The order of the low levels of BH₂⁵⁺ (isosceles triangle with apex angle 120°, R = 1 bohr)

Two electrons move in the continuum around fixed nuclei: H(1) and H(2) are each a distance R from B, at an angle of 120°, where R = 1. In atomic units Ĥ = h₁ + h₂ + 1/r₁₂, with h = −∇²/2 − 1/r_H(1) − 5/r_B − 1/r_H(2). Energies omit the nuclear repulsion, 2·5/1 + 1/1.732 ≈ 10.577. The point group is C2v, with H(1) at (0, 0.87, −0.36), B at (0, 0, 0.14) and H(2) at (0, −0.87, −0.36). Levels are numbered 1¹A₁, 2¹A₁, … in each sector. How much of their order can be proved?

Bounds are rounded outwards (lower ones down, upper ones up). Gaps come from the printed numbers.

The states of h below −2 are counted by the eigenvalues above 1 of its Birman–Schwinger kernel. Expanding that in 1518 Sturmians, with a bound on the rest, shows that eigenvalue number 15 is at most 0.899, so there are only 14: 7×a₁ + 3×b₂ + 3×b₁ + a₂. Gaussian orbitals |i⟩ approximate those, and 3×b₁ + 3×b₂ + 6×a₁ + a₂ more allow for correlation. Bounds on their residuals prove h ≥ Σ eᵢ|i⟩⟨i| − 2(1 − P), where P projects on all 27. These are the main ones used below, with their radius about the centre of charge, their mean inverse distance from each kind of centre (which shows where they sit) and their e:

orbital | √⟨r²⟩ | ⟨1/r_H(1)⟩ | ⟨1/r_B⟩ | e
1a₁ | 0.372 | 1.00 | 5.00 | −14.506
1b₂ | 0.977 | 1.22 | 1.31 | −5.360
2a₁ | 0.997 | 1.18 | 1.39 | −5.316
1b₁ | 0.991 | 0.84 | 1.35 | −4.762
3a₁ | 1.2 | 0.74 | 1.35 | −4.534
2b₂ | 1.6 | 0.84 | 0.82 | −2.830
4a₁ | 1.6 | 0.84 | 0.76 | −2.821

Without repulsion a configuration has its bare energy, the sum of its e. A state with an electron outside P is only known to lie above −14.506 − 2 = −16.506, a ceiling on every bound from these orbitals. Bazley's projection restores part of the repulsion: by Cauchy–Schwarz, 1/r₁₂ is at least the operator that is (Q r₁₂ Q)⁻¹ on a set Q of configurations and 0 elsewhere, so that replacement lowers every level. Here Q holds all 729 products, and the true Ĥ in the same space gives upper bounds (6.0 s). Each gap is relative to the level's distance below the one-electron ion at −14.504.

level | leading configuration (uncertified) | its bare energy | lower | upper | gap
1¹A₁ | (1a₁)² 98% | −14.506 − 14.506 = −29.012 | −26.273 | −26.030 | 2.1%
1³A₁ | 1a₁ 2a₁ 97% | −14.506 − 5.316 = −19.822 | −18.768 | −18.749 | 0.45%
1³B₂ | 1a₁ 1b₂ 98% | −14.506 − 5.360 = −19.866 | −18.745 | −18.724 | 0.50%
1¹B₂ | 1a₁ 1b₂ 97% | −14.506 − 5.360 = −19.866 | −18.637 | −18.592 | 1.1%
2¹A₁ | 1a₁ 2a₁ 96% | −14.506 − 5.316 = −19.822 | −18.611 | −18.543 | 1.7%
1³B₁ | 1a₁ 1b₁ 98% | −14.506 − 4.762 = −19.268 | −18.134 | −18.118 | 0.44%
1¹B₁ | 1a₁ 1b₁ 95% | −14.506 − 4.762 = −19.268 | −18.021 | −17.984 | 1.1%
2³A₁ | 1a₁ 3a₁ 97% | −14.506 − 4.534 = −19.040 | −17.990 | −17.975 | 0.43%
3¹A₁ | 1a₁ 3a₁ 95% | −14.506 − 4.534 = −19.040 | −17.862 | −17.820 | 1.3%
3³A₁ | 1a₁ 4a₁ 97% | −14.506 − 2.821 = −17.327 | −16.630 | −16.593 | 1.8%
4¹A₁ | 1a₁ 4a₁ 97% | −14.506 − 2.821 = −17.327 | −16.627 | −16.587 | 1.9%
2³B₂ | 1a₁ 2b₂ 98% | −14.506 − 2.830 = −17.336 | −16.607 | −16.560 | 2.3%
2¹B₂ | 1a₁ 2b₂ 94% | −14.506 − 2.830 = −17.336 | −16.593 | −16.540 | 2.6%

The same calculation puts every other level at −16.506 or above, so exactly 7·1 + 6·3 = 25 states lie lower, counting each level's spin and spatial degeneracy. The proved order is 1¹A₁ < 1³A₁ < 1³B₂ < {1¹B₂, 2¹A₁} < 1³B₁ < {1¹B₁, 2³A₁} < 3¹A₁ < {3³A₁, 4¹A₁, 2³B₂, 2¹B₂}, with overlapping enclosures in braces. Repulsion puts 1³A₁ below 1¹B₂, although 1a₁ 2a₁ starts 0.044 above 1a₁ 1b₂.

Separate Temple–Lehmann bounds with correlated Gaussians narrow 1¹A₁ to [−26.0420933, −26.0420783], 1³A₁ to [−18.754482, −18.754050] and 1³B₂ to [−18.729699, −18.729321].

Where one configuration makes up at least half of both a triplet and a singlet of the same symmetry, the best of these enclosures test Hund's rule. The means are those of the pure configuration in each spin:

configuration | levels | ⟨r₁₂⟩ | ⟨1/r₁₂⟩ | singlet − triplet | lower level
1a₁ 2a₁ | 1³A₁, 2¹A₁ | 1.05, 1.01 | 1.12, 1.36 | [0.143050, 0.211482] | triplet
1a₁ 1b₂ | 1³B₂, 1¹B₂ | 1.00, 0.940 | 1.18, 1.37 | [0.092321, 0.137699] | triplet
1a₁ 1b₁ | 1³B₁, 1¹B₁ | 0.994, 0.932 | 1.21, 1.41 | [0.097, 0.150] | triplet
1a₁ 3a₁ | 2³A₁, 3¹A₁ | 1.08, 1.04 | 1.10, 1.33 | [0.113, 0.170] | triplet
1a₁ 4a₁ | 3³A₁, 4¹A₁ | 1.54, 1.54 | 0.752, 0.763 | [−0.034, 0.043] | undecided
1a₁ 2b₂ | 2³B₂, 2¹B₂ | 1.52, 1.52 | 0.789, 0.826 | [−0.033, 0.067] | undecided